LiB⁷⁺ at a bond length of 0.8, lowest π state: a moment bootstrap for the energy, and which identities to add

An electron moves around two fixed nuclei on the z axis: A, of charge 5, at z = −0.4, and B, of charge 3, at z = 0.4. The boron nucleus is A, not B. The electron's distances are a from A and b from B. E is the lowest level with angular momentum 1 about the z axis. In atomic units, without the constant Coulomb energy between A and B,
  H = −∇²/2 + V, with V = −5/a − 3/b.
A large variational calculation gives E ≈ −6.19211 (computed), and the continuum for this symmetry starts at 0. The task is to prove a lower bound without a basis set.

The configurations are |a − b| ≤ 0.8 ≤ a + b. Let c = (a² + b² − 0.64)/(2ab), the cosine of the angle between the directions to A and B. The lowest state is unique and has no nodes beyond those that its symmetry forces, so it is χ times a function of a and b, where χ = x + iy. As ∇²χ = 0, ∇²(χf) = χΔf, where Δf = ∇²f + 2∇χ·∇f/χ. Then
  |∇a|² = 1, |∇b|² = 1, ∇a·∇b = c, Δa = 4/a, Δb = 4/b.

Let ψ be the lowest state, ⟨X⟩ the mean of X with weight |ψ|², and g = ∇ ln(ψ/χ). For any function f, ⟨f(H − E)⟩ = 0, which after integrating by parts reads
  ⟨f|g|²/2 + f(V − E) − Δf/4⟩ = 0.
For any vector field Y, integrating by parts gives
  ⟨Y·g + div Y/2⟩ = 0,
where div includes the weight |χ|², so that div(h∇v) = ∇h·∇v + hΔv. Here Y and ∇f must stay bounded near the charges, have no jumps, and grow at most like a power, so that no boundary term is left. The bootstrap keeps a few of these identities, forgets that they come from a wave function, and allows any probability distribution of the configuration and of g that satisfies them. The bound is the lowest energy of any allowed distribution. An identity that this distribution already satisfies can't improve it alone. One that it violates may not either, if other distributions tie with it. To prove a bound, add the identities with multipliers, so that f and Y become sums. Completing the square in g gives
  ⟨f(V − E) − Δf/4 + div Y/2 − |Y|²/(2f)⟩ ≤ 0, provided that f ≥ 0.
So if the function in these brackets is nowhere negative with E₀ in place of E, then (E − E₀)⟨f⟩ ≥ 0, and E ≥ E₀. “Proved” means that this was verified rigorously for all configurations by Bernstein subdivision. Proved bounds are rounded down, and the gaps and their percentages come from the bounds and E as printed. Limits are for ε → 0⁺, and a vanishing probability can still add to a mean that is large there. The distributions are rounded, so they meet even the kept identities only to within about 3% of their terms.

Each round scans a list of 21 simple identities for single additions, taking each f with its matching Y. It also looks for groups, by adding all the identities up to some degree and, if they gain, dropping the least useful in turn. It sets aside additions that gain too little, are numerically doubtful, or would bring more than 6 new identities or 17 in all. Of the rest it keeps the one with the largest estimate of ln(old gap/new gap)/(n + 1), even if another has a better bound. Here n is the number of identities added, and the gap is to the computed E. Any other additions shown are picked afterwards, and only if their bounds are worse and don't nearly tie. The tests on the distributions also come afterwards, and play no part in the choice.

Start with (1), (2) and (3):
  (1) f = 1: ⟨|g|²⟩/2 − 5⟨1/a⟩ − 3⟨1/b⟩ − E = 0.
  (2) Y = ∇a: ⟨∇a·g⟩ + 2⟨1/a⟩ = 0.
  (3) Y = ∇b: ⟨∇b·g⟩ + 2⟨1/b⟩ = 0.
With f = 1 and Y = 2.5∇a + 1.5∇b, E ≥ −8 is proved, which leaves a gap of 1.8 to the computed E.
The allowed distribution with the lowest energy is about this one (computed), which no wave function has:
  probability 1 at a = 1, b = 1.8 (on the axis, on the side of A), with g = −2.5∇a − 1.5∇b
  probability 1.4ε at a = 0.8 + ε, b = ε (at B), with g = −2.5∇a − 1.5∇b
  probability ε at a = ε, b = 0.8 + ε (at A), with g = −2.5∇a − 1.5∇b

Round 1. Some of the candidate identities, tested on this distribution with E = −8:
  (4) f = ab: ⟨ab|g|²⟩/2 − ⟨a/b⟩ − ⟨b/a⟩ − 3⟨a⟩ − 5⟨b⟩ − ⟨c⟩/2 − E⟨ab⟩ = 0.
    Here the left side is 14.4 − 1.7 − 2.6 − 3.0 − 9.0 − 0.5 + 14.4 ≈ 12.0.
  (5) Y = ab∇a: ⟨ab∇a·g⟩ + 5⟨b⟩/2 + ⟨ac⟩/2 = 0.
    Here the left side is −7.20 + 4.50 + 0.50 ≈ −2.20.
  (6) Y = ab∇b: ⟨ab∇b·g⟩ + 5⟨a⟩/2 + ⟨bc⟩/2 = 0.
    Here the left side is −7.20 + 2.50 + 0.90 ≈ −3.80.
  (7) f = b: ⟨b|g|²⟩/2 − ⟨1/b⟩ − 3 − 5⟨b/a⟩ − E⟨b⟩ = 0.
    Here the left side is 14.4 − 2.0 − 3.0 − 13.0 + 14.4 ≈ 10.8.
  (8) Y = a∇a: ⟨a∇a·g⟩ + 5/2 = 0.
    Here the left side is −4.00 + 2.50 ≈ −1.50.
  (9) Y = b∇a: ⟨b∇a·g⟩ + 2⟨b/a⟩ + ⟨c⟩/2 = 0.
    Here the left side is −7.20 + 5.20 + 0.50 ≈ −1.50.
  (10) Y = b∇b: ⟨b∇b·g⟩ + 5/2 = 0.
    Here the left side is −7.20 + 2.50 ≈ −4.70.
Adding identities to those kept so far would give (computed):
  (4), (5) and (6): no gain (meaning under about 1% of what is left to gain)
  (7), (8) and (9): E ≥ −6.35
  (7), (9) and (10): E ≥ −7.07
Keep (7), (8) and (9). Leaving one of them out would give, for example (computed):
  (7) and (8) alone: no gain
  (7) and (9) alone: E ≥ −7.14
With f = 1 + 1.8b and Y = (0.5 − 0.8a + 7b)∇a + 3.427∇b, E ≥ −6.357 is proved, which leaves a gap of 0.16.
The allowed distribution with the lowest energy is about this one (computed), which no wave function has:
  probability 0.71 at a = 0.86, b = 0.58 (on the side of B), with g = −1.89∇a − 1.68∇b
  probability 0.29 at a = 0.85, b = 1.65 (on the axis, on the side of A), with g = −2.86∇a − 0.863∇b
  probability 0.29ε at a = ε, b = 0.8 + ε (at A), with g = −2.5∇a − 1.4∇b

Round 2. Some of the candidate identities, tested on this distribution with E = −6.357:
  (11) Y = a∇b: ⟨a∇b·g⟩ + 2⟨a/b⟩ + ⟨c⟩/2 = 0.
    Here the left side is −2.45 + 2.40 + 0.30 ≈ 0.25.
  (10) as above.
    Here the left side is −2.81 + 2.50 ≈ −0.31.
  (12) f = a²: ⟨a²|g|²⟩/2 − 5/2 − 3⟨a²/b⟩ − 5⟨a⟩ − E⟨a²⟩ = 0.
    Here the left side is 3.86 − 2.50 − 3.10 − 4.29 + 4.67 ≈ −1.36.
  (13) Y = a²∇a: ⟨a²∇a·g⟩ + 3⟨a⟩ = 0.
    Here the left side is −2.16 + 2.57 ≈ 0.41.
  (14) Y = a²∇b: ⟨a²∇b·g⟩ + 2⟨a²/b⟩ + ⟨ac⟩ = 0.
    Here the left side is −2.10 + 2.06 + 0.51 ≈ 0.47.
Adding identities to those kept so far would give (computed):
  (11): E ≥ −6.287
  (10): E ≥ −6.289
  (12), (13) and (14): E ≥ −6.315
Keep (11). With f = 1 + 0.97b and Y = (1.887 − 0.87a + 3.4b)∇a + (1.66 + 0.9a)∇b, E ≥ −6.29 is proved, which leaves a gap of 0.098.
The allowed distribution with the lowest energy is about this one (computed), which no wave function has:
  probability 0.56 at a = 0.7, b = 0.59 (on the side of B), with g = −2.09∇a − 1.46∇b
  probability 0.32 at a = 0.56, b = 1.36 (on the axis, on the side of A), with g = −2.6∇a − 0.933∇b
  probability 0.12 at a = 1.7, b = 0.9 (on the axis, on the side of B), with g = −1.85∇a − 1.7∇b
  probability 0.059ε at a = 1/ε + 0.8, b = 1/ε (far away, on the axis, on the side of B), with g = −2.61∇a − 0.928∇b

Round 3. Some of the candidate identities, tested on this distribution with E = −6.29:
  (15) f = b²: ⟨b²|g|²⟩/2 − 5/2 − 5⟨b²/a⟩ − 3⟨b⟩ − E⟨b²⟩ = 0.
    Here the left side tends to +∞.
  (16) Y = b²∇a: ⟨b²∇a·g⟩ + 2⟨b²/a⟩ + ⟨bc⟩ = 0.
    Here the left side tends to −∞.
  (10) as above.
    Here the left side is −2.78 + 2.50 ≈ −0.28.
  (17) f = a: ⟨a|g|²⟩/2 − ⟨1/a⟩ − 5 − 3⟨a/b⟩ − E⟨a⟩ = 0.
    Here the left side is 4.33 − 1.44 − 5.00 − 3.07 + 5.25 ≈ 0.07.
  (12) as above.
    Here the left side tends to +∞.
  (13) as above.
    Here the left side tends to −∞.
  (14) as above.
    Here the left side tends to −∞.
  (18) Y = b²∇b: ⟨b²∇b·g⟩ + 3⟨b⟩ = 0.
    Here the left side tends to −∞.
  (4) as above.
    Here the left side tends to +∞.
  (5) as above.
    Here the left side tends to −∞.
  (6) as above.
    Here the left side tends to −∞.
Adding identities to those kept so far would give (computed):
  (10): E ≥ −6.269
  (17): no gain
  (12), (13) and (14): E ≥ −6.245
  (15), (16) and (18): E ≥ −6.231
  (4), (5) and (6): E ≥ −6.241
Keep (15), (16) and (18). Leaving one of them out would give, for example (computed):
  (15) and (16) alone: E ≥ −6.238
  (15) and (18) alone: E ≥ −6.246
With f = 1 + 0.497b + 0.02b² and Y = (1.67 − 0.58a + 2.3b + 0.1b²)∇a + (1.469 + 0.46a − 0.16b²)∇b, E ≥ −6.233 is proved, which leaves a gap of 0.041.
The allowed distribution with the lowest energy is about this one (computed), which no wave function has:
  probability 0.433 at a = 0.48, b = 0.85 (on the side of A), with g = −2.38∇a − 1.1∇b
  probability 0.31 at a = 0.96, b = 1.36 (on the side of A), with g = −2.58∇a − 0.943∇b
  probability 0.18 at a = 0.86, b = 0.4 (on the side of B), with g = −1.75∇a − 1.53∇b
  probability 0.077 at a = 2.1, b = 1.3 (on the axis, on the side of B), with g = −2.15∇a − 1.29∇b

Round 4. Some of the candidate identities, tested on this distribution with E = −6.233:
  (5) as above.
    Here the left side is −2.72 + 2.40 + 0.27 ≈ −0.05.
  (4) as above.
    Here the left side is 4.59 − 0.97 − 1.34 − 2.47 − 4.81 − 0.28 + 5.32 ≈ 0.04.
  (6) as above.
    Here the left side is −2.45 + 2.05 + 0.31 ≈ −0.09.
  (17) as above.
    Here the left side is 4.17 − 1.47 − 5.00 − 2.92 + 5.12 ≈ −0.10.
  (10) as above.
    Here the left side is −2.53 + 2.50 ≈ −0.03.
  (14) as above.
    Here the left side is −2.53 + 1.84 + 0.54 ≈ −0.15.
Adding identities to those kept so far would give (computed):
  (5): no gain
  (4), (5) and (6): E ≥ −6.209
  (17): E ≥ −6.227
  (10): E ≥ −6.225
  (14): E ≥ −6.229
Keep (4), (5) and (6). Leaving one of them out would give, for example (computed):
  (4) and (5) alone: E ≥ −6.228
With f = 1 + 0.025b − 0.107ab + 0.13b² and Y = (2.1187 − 0.65a + 0.45b − 0.04ab + 0.43b²)∇a + (0.864 + 0.76a − 0.55ab + 0.083b²)∇b, E ≥ −6.2091 is proved, which leaves a gap of 0.017.
The allowed distribution with the lowest energy is about this one (computed), which no wave function has:
  probability 0.465 at a = 0.54, b = 0.8 (on the side of A), with g = −2.26∇a − 1.03∇b
  probability 0.24 at a = 1.14, b = 1.52 (on the side of A), with g = −2.59∇a − 0.841∇b
  probability 0.14 at a = 1.55, b = 1 (on the side of B), with g = −1.95∇a − 1.29∇b
  probability 0.1 at a = 0.83, b = 0.4 (on the side of B), with g = −1.82∇a − 1.33∇b
  probability 0.055 at a = 0.38, b = 1.18 (on the axis, on the side of A), with g = −2.57∇a − 0.879∇b

Round 5. Some of the candidate identities, tested on this distribution with E = −6.2091:
  (10) as above.
    Here the left side is −2.51 + 2.50 ≈ −0.01.
  (12) as above.
    Here the left side is 4.21 − 2.50 − 2.67 − 4.23 + 5.34 ≈ 0.15.
  (14) as above.
    Here the left side is −2.37 + 1.78 + 0.56 ≈ −0.03.
  (17) as above.
    Here the left side is 3.97 − 1.43 − 5.00 − 2.81 + 5.25 ≈ −0.02.
Adding identities to those kept so far would give (computed):
  (10), (12) and (14): E ≥ −6.2033
  (17): E ≥ −6.2082
  (10): E ≥ −6.2082
Keep (10), (12) and (14). Leaving one of them out would give, for example (computed):
  (10) and (12) alone: E ≥ −6.2047
  (10) and (14) alone: E ≥ −6.2075
With f = 1 + 0.0578b + 0.06a² − 0.09ab + 0.053b² and Y = (1.9882 − 0.4a + 0.9b − 0.02ab − 0.04b²)∇a + (1.0142 + 0.6a − 0.4b + 0.15a² − 0.3ab + 0.132b²)∇b, E ≥ −6.2037 is proved, which leaves a gap of 0.012.
One more round was tried, but did not end in a better proved bound.

With 16 identities, the gap is 0.64% of the first one, and 0.19% of the binding energy.